Critical couplings of the finite-range well 1/√r, from Birman–Schwinger traces

In the continuum in three dimensions, H = −∇² − g v(r) (ħ = 1, mass ½), with v(r) = 1/√r for r < 1 and v = 0 beyond. Bound states with ℓ = 0 appear at couplings g₁ < g₂ < …. Bound the first two from the sums Tₙ = Σⱼ gⱼ⁻ⁿ, then repeat for ℓ = 1 and for ℓ = 2.

Bounds are rounded outwards (lower ones down, upper ones up). Percentages come from the printed numbers.

At zero energy the radial function is f, with f″ + 2f′/r = −g v f and f(0) = 1. It joins 1/r at r = 1 when the Jost function D(g) = f(1) + f′(1) vanishes. In f = Σ(−g)ⁿfₙ, with f₀ = 1, the step from v fₙ to fₙ₊₁ turns r^p into r^(p+2)/((p + 2)(p + 3)). With D = Σ(−g)ⁿdₙ, so that dₙ₊₁ = ∫₀¹ r v fₙ dr:

v f₀ = 1/√r
f₁ = 4r^(3/2)/15
d₁ = 2/3 ≈ 0.6666667
v f₁ = 4r/15
f₂ = r³/45
d₂ = 4/45 ≈ 0.08888889
v f₂ = r^(5/2)/45
f₃ = 4r^(9/2)/4455
d₃ = 2/405 ≈ 0.004938272
v f₃ = 4r⁴/4455
f₄ = 2r⁶/93555
d₄ = 2/13365 ≈ 0.0001496446
d₅ = 4/1403325

Decimals are shown rounded, and later steps use unrounded values. D is the determinant Π(1 − g/gⱼ) of a positive kernel, so T₁ = d₁, T₂ = d₁T₁ − 2d₂, and so on by Newton's identities:

T₂ = 4/9 − 8/45 = 4/15 ≈ 0.2666667
T₃ = 8/45 − 8/135 + 2/135 = 2/15 ≈ 0.1333333
T₄ = 4/45 − 16/675 + 4/1215 − 8/13365 = 56/825 ≈ 0.06787879
T₅ ≈ 0.03463203

Positivity means Tₙ^(−1/n) < g₁ < Tₙ₋₁/Tₙ. By Bonferroni's inequalities, the first zero of D cut off at order n is a lower bound for odd n and an upper one for even n. A validated node count gives 1.95933685 < g₁ < 1.95933686, and brackets give each printed bound's relative error, from the middle of that interval.

n | Tₙ^(−1/n) | Tₙ₋₁/Tₙ | zero at order n
1 | 1.50 (23%) | none | 1.50 (23%)
2 | 1.936 (1.2%) | 2.50 (28%) | 2.08 (6.2%)
3 | 1.9574 (0.099%) | 2.000 (2.1%) | 1.9536 (0.29%)
4 | 1.95914 (0.010%) | 1.9643 (0.25%) | 1.95956 (0.011%)
5 | 1.959315 (0.0011%) | 1.96000 (0.034%) | 1.9593312 (0.00029%)

Four traces also define a 2×2 Ritz problem, (T₁ − gT₂)(T₃ − gT₄) = (T₂ − gT₃)², or g² − 30g + 55 = 0. Its roots G₁ ≈ 1.961595 and G₂ ≈ 28.038 give g₁ ≤ 1.9616, 2.2 times closer than T₃/T₄, and g₂ ≤ 28.1. Taking G₂⁻⁴ ≈ 1.62×10⁻⁶ out of T₄ raises that trace's bound from 1.959144 to g₁ ≥ 1.959156, which removes 6.2% of its error. Taking G₁⁻² ≈ 0.25989 out of T₂ gives g₂ ≥ 12.1, which is 14% below the node count's g₂ ≈ 13.994.

For ℓ = 1, the divisor is (p + 2)(p + 5) and D = f(1) + f′(1)/3:
v f₀ = 1/√r
f₁ = 4r^(3/2)/27
d₁ = 2/9 ≈ 0.2222222
v f₁ = 4r/27
f₂ = 2r³/243
d₂ = 4/243 ≈ 0.01646091
v f₂ = 2r^(5/2)/243
f₃ = 8r^(9/2)/32805
d₃ = 4/6561 ≈ 0.0006096632
v f₃ = 8r⁴/32805
f₄ = 4r⁶/885735
d₄ = 4/295245 ≈ 0.00001354807
T₂ = 4/81 − 8/243 = 4/243 ≈ 0.01646091
T₃ = 8/2187 − 8/2187 + 4/2187 = 4/2187 ≈ 0.001828989
T₄ = 8/19683 − 16/59049 + 8/59049 − 16/295245 = 64/295245 ≈ 0.0002167691
Then g² − 81g + 1215/2 = 0, so 8.241 ≤ g₁ ≤ 8.37 and, from T₂, 21.4 ≤ g₂ ≤ 72.7.

For ℓ = 2, the divisor is (p + 2)(p + 7) and D = f(1) + f′(1)/5:
v f₀ = 1/√r
f₁ = 4r^(3/2)/39
d₁ = 2/15 ≈ 0.1333333
v f₁ = 4r/39
f₂ = r³/234
d₂ = 4/585 ≈ 0.006837607
v f₂ = r^(5/2)/234
f₃ = 2r^(9/2)/20007
d₃ = 1/5265 ≈ 0.0001899335
v f₃ = 2r⁴/20007
f₄ = r⁶/660231
d₄ = 1/300105 ≈ 3.332167×10⁻⁶
T₂ = 4/225 − 8/585 = 4/975 ≈ 0.004102564
T₃ = 8/14625 − 8/8775 + 1/1755 = 1/4875 ≈ 0.0002051282
T₄ = 2/73125 − 16/570375 + 2/78975 − 4/300105 = 68/6020625 ≈ 0.00001129451
Then g² − 156g + 2470 = 0, so 17.25 ≤ g₁ ≤ 17.89 and, from T₃, 32.0 ≤ g₂ ≤ 138.2.

In these two cases node counts give g₁ ≈ 8.2586 and 17.361, and g₂ ≈ 27.685 and 44.261, so g₂/g₁ goes from 7.14 to 3.35 and 2.55. Bargmann's 1/T₁ now falls short of g₁ by 46% and 57%, and T₂^(−1/2) by 5.6% and 10%. These intervals don't order the second ℓ = 0 level and the first ℓ = 2 level, which the node count puts at g ≈ 13.994 and 17.361.